Is there a bond in the 3dσg state of an electron and the charges 1.3 and 1.3?

An electron in ℝ³ has H = −½Δ − 1.3/r_A − 1.3/r_B in atomic units, with A and B fixed R apart. In ξ = (r_A+r_B)/R and η = (r_B−r_A)/R, the level that becomes 3d in the united atom, 3dσg, has axial angular momentum m = 0, no node in ξ and 2 nodes in η. With its energy E(R), does W = E + 1.69/R have a well, or dip under its limit at infinite R?

Bounds are rounded outwards (lower ones down, upper ones up), with the well's depth rounded down and distances after "good to" up. The percentage comes from the printed numbers.

At large R, 3dσg becomes the symmetric pair of n = 2 parabolic states with n₁ = 0, n₂ = 1, at −169/800. There W ≈ −0.2113 + 39/(100R) − 3/R² − 60/(13R³) (uncertified), which repels at long range through the charges 1.3 and 0.3 of the fragments.

With E = −2p²/R², 2r_Ar_B(H−E) is the sum of X = −∂(ξ²−1)∂ + p²(ξ²−1) − 2.6Rξ on ξ > 1 and Y = −∂(1−η²)∂ + p²(1−η²) on |η| < 1. X's lowest eigenvalue α and Y's third β grow with p and cancel at the level, so 3dσg lies above a trial energy exactly when α + β > 0 there. On Laguerre and Legendre series, X and Y are diagonal plus a sum of squares. Dropping the squares beyond a cut gives exact floors under α and β, and zeroing the coefficients beyond it gives ceilings.
An uncertified scan of the curve suggests three distances, and their energies the trial value W = −0.237, where p² = 0.845R + 0.1185R²:
R = 6, p² ≈ 9.3360: α ≥ −11.26 and β ≥ 11.48, so α + β ≥ 0.22.
R = 8, p² ≈ 14.344: α ≤ −15.19 and β ≤ 15.03, so α + β ≤ −0.16.
R = 10, p² ≈ 20.300: α ≥ −19.1 and β ≥ 19.3, so α + β ≥ 0.2.
So W is under −0.237 at 8 but above it at 6 and 10, and has a minimum between. Shorter cuts at N Laguerre and L Legendre terms of the right parity show how many that takes:
N | L | W(6) ≥ | W(8) ≤ | W(10) ≥ | well? | time
2 | 3 | −0.2307 | −0.2409 | −0.2540 | undecided | 7 ms
2 | 4 | −0.2270 | −0.2416 | −0.2335 | yes | 7 ms
3 | 5 | −0.2267 | −0.2416 | −0.2330 | yes | 7 ms

Closer triples narrow it. W(7.8) is at least 2.8×10⁻⁵ under W(7.6) and 0.00020 under W(8). W(7.72) is at least 1.4×10⁻⁶ under W(7.7) and 1.0×10⁻⁶ under W(7.74). W(7.722) is at least 5.8×10⁻⁹ under W(7.72) and 1.8×10⁻⁸ under W(7.724). So a minimum lies within 0.002 of 7.722, where W ≤ −0.2418.

Here are more enclosures along 3dσg. The kinetic energy T, and W's slope, which the virial theorem gives as −(W+T)/R from unrounded values, are uncertified.
R | E | W + 169/800 | T | slope
4.6 | [−0.5282, −0.5281] | [0.0504, 0.0506] | 0.534 | −0.081
6.2 | [−0.5034, −0.5033] | [−0.0196, −0.0194] | 0.344 | −0.018
7.8 | [−0.4586, −0.4585] | [−0.0307, −0.0305] | 0.238 | 0.00046
9.7 | [−0.4089, −0.4088] | [−0.0235, −0.0233] | 0.180 | 0.0056
12 | [−0.3622, −0.3621] | [−0.0102, −0.0100] | 0.156 | 0.0054
19 | [−0.2908, −0.2907] | [0.0093, 0.0095] | 0.189 | 0.00068
22.6 | [−0.2757, −0.2756] | [0.0103, 0.0105] | 0.201 | 1×10⁻⁶

To cover the gaps between these points, note that the product RE falls as R grows, with slope −T. So a floor under E at R keeps W ≥ −0.27 inwards as far as (RE + 1.69)/(−0.27):
E(22.6) ≥ −0.276 gives RW ≥ −4.5476, good to 16.9.
E(16.9) ≥ −0.305 gives RW ≥ −3.4645, good to 12.9.
E(12.9) ≥ −0.348 gives RW ≥ −2.7992, good to 10.4.
E(10.4) ≥ −0.394 gives RW ≥ −2.4076, good to 9.
E(9) ≥ −0.427 gives RW ≥ −2.153, good to 8.
E(8) ≥ −0.453 gives RW ≥ −1.934, good to 7.17.
E(7.17) ≥ −0.477 gives RW ≥ −1.73009, good to 6.41.
E(6.41) ≥ −0.498 gives RW ≥ −1.50218, good to 5.57.
E(5.57) ≥ −0.518 gives RW ≥ −1.19526, good to 4.5.
E(4.5) ≥ −0.528 gives RW ≥ −0.686, good to 2.6.
E(2.6) ≥ −0.454 gives RW ≥ 0.5096, good to 0.
That is 11 steps. W ≥ −0.247 takes 27 steps (0.1 s). W ≥ −0.2427 takes 66 steps (0.2 s).

So the least W for R ≤ 22.6 is in [−0.2427, −0.2418], a gap of 3.0% of the depth 0.0305 that comes next. 3dσg is bound by at least 0.0305 hartree (0.82 eV) against −169/800, behind a barrier that rises at least 0.010 above that limit, as W(22.6) ≥ −0.2009. Multiplying both charges by t, at R/t, multiplies E by t² and the repulsion by t³, so it stays bound for t < 1 + 0.0305×7.722/1.69, which is at least 1.13.